A strict-correlation bound on the ground state of three electrons hopping on 7 sites of a triangular lattice

A finite lattice model has three spin-polarized electrons, at most one per site. Along two unit vectors at 60°, the sites are A (1,0), B (2,0), C (1,1), D (2,1), E (0,2), F (1,2), G (2,2):

  A B
   C D
  E F G

The Coulomb pair energy 60/r is rounded to w = 60, 35, 30, 23 at squared distances r² = 1, 3, 4, 7. A trap 3r² around C gives the rounded site energies v = A 3, B 3, C 0, D 3, E 3, F 3, G 9. With n_i counting the particles on site i, the Hamiltonian is Ĥ = T + Σ v_i n_i + W, where W is the total repulsion and T hops with amplitude −t = −15 along the bonds AB, AC, BC, BD, CD, CE, CF, DF, DG, EF, FG. E₀ is its lowest eigenvalue.

Bounds are rounded outwards (lower ones down, upper ones up). Gaps come from the printed numbers.

The pair energies are
   B  C  D  E  F  G
A 60 60 35 35 30 23
B    60 60 30 35 30
C       60 60 60 35
D          35 60 60
E             60 30
F                60

Upper bounds. Without hopping, the best configuration (list of occupied sites) is AEG, with repulsion 35 + 23 + 30 = 88 and site energy 15, so E₀ ≤ 103. A trial vector from diagonalizing 35 states gives E₀ ≤ 49.88, with ⟨n⟩ = A 0.52, B 0.38, C 0.19, D 0.25, E 0.78, F 0.22, G 0.65 (rounding makes them total 2.99). Gaps are relative to the 53.12 that hopping gains.

Lower bounds. For any potential u, Ĥ = (T + Σ (v_i + u_i) n_i) + (W − Σ u_i n_i). The first part describes free fermions, and is at least the sum of its lowest filled levels, which are rounded down here. The second is classical, and is at least its minimum over the 35 configurations.
1. Take u = 0. The filled levels sum to −49.17 − 15.28 − 5.45 = −69.90. The classical minimum is 88, at AEG. So E₀ ≥ 18.10 (gap 60%).
2. Take u = −v, which leaves bare hopping. The filled levels sum to −51.68 − 19.19 − 9.28 = −80.15. The classical minimum is 88 + 15 = 103, at AEG. So E₀ ≥ 22.85 (gap 51%).
3. Take the mean field of the trial occupations, Σ_{j≠i} w_ij ⟨n_j⟩, rounded and shifted: u = (10, 26, 70, 50, 0, 59, 0). The filled levels sum to −14.61 + 1.19 + 2.89 = −10.53. The classical minimum is 155 − 155 = 0, at BCF. So E₀ ≥ −10.53 (gap 114%).
4. Maximize over u, which is Kohn–Sham theory with the strictly correlated functional, and round: u = (5, 7, 42, 17, 12, 32, 0). The filled levels sum to −28.88 − 5.46 + 7.16 = −27.18. The classical minimum is 150 − 79 = 71, at ACF (tied with ACG, ADE, ADF, AEG, BEG and CEG). So E₀ ≥ 43.82 (gap 11%).

Before u is rounded, mixtures of the free ground states and of the classical minima share one density, A 0.45, B 0.45, C 0.21, D 0.33, E 0.73, F 0.25, G 0.58 (uncertified). The determinant of the filled levels is itself a trial state, with energy at most 51.9. The gap of 6.06 has two sources: the trial vector lies 1.42 above step 4's sum of levels and 4.64 above its classical minimum. Eight of the vector's likeliest configurations are
configuration | repulsion W | Σu | W − Σu above its minimum | probability
AEG | 35 + 23 + 30 = 88 | 17 | 0 | 0.217
BEG | 30 + 30 + 30 = 90 | 19 | 0 | 0.196
ADE | 35 + 35 + 35 = 105 | 34 | 0 | 0.113
CEG | 60 + 35 + 30 = 125 | 54 | 0 | 0.056
BDE | 60 + 30 + 35 = 125 | 36 | 18 | 0.052
AEF | 35 + 30 + 60 = 125 | 49 | 5 | 0.048
AFG | 30 + 23 + 60 = 113 | 37 | 5 | 0.046
ACG | 60 + 23 + 35 = 118 | 47 | 0 | 0.040

Changing the hopping, with u optimized anew and each gap relative to that hopping's gain:
t | E₀ ≥, with u = 0 | E₀ ≥, best u | E₀ ≤ | gap
1 | 90.7 | 102.272 | 102.336 | 9.6%
3 | 81.2 | 97.69 | 98.58 | 20%
10 | 44.6 | 68.56 | 73.09 | 15%
15 | 18.1 | 43.82 | 49.88 | 11%
30 | −61.9 | −33.74 | −25.81 | 6.2%
100 | −435.7 | −405.43 | −395.88 | 1.9%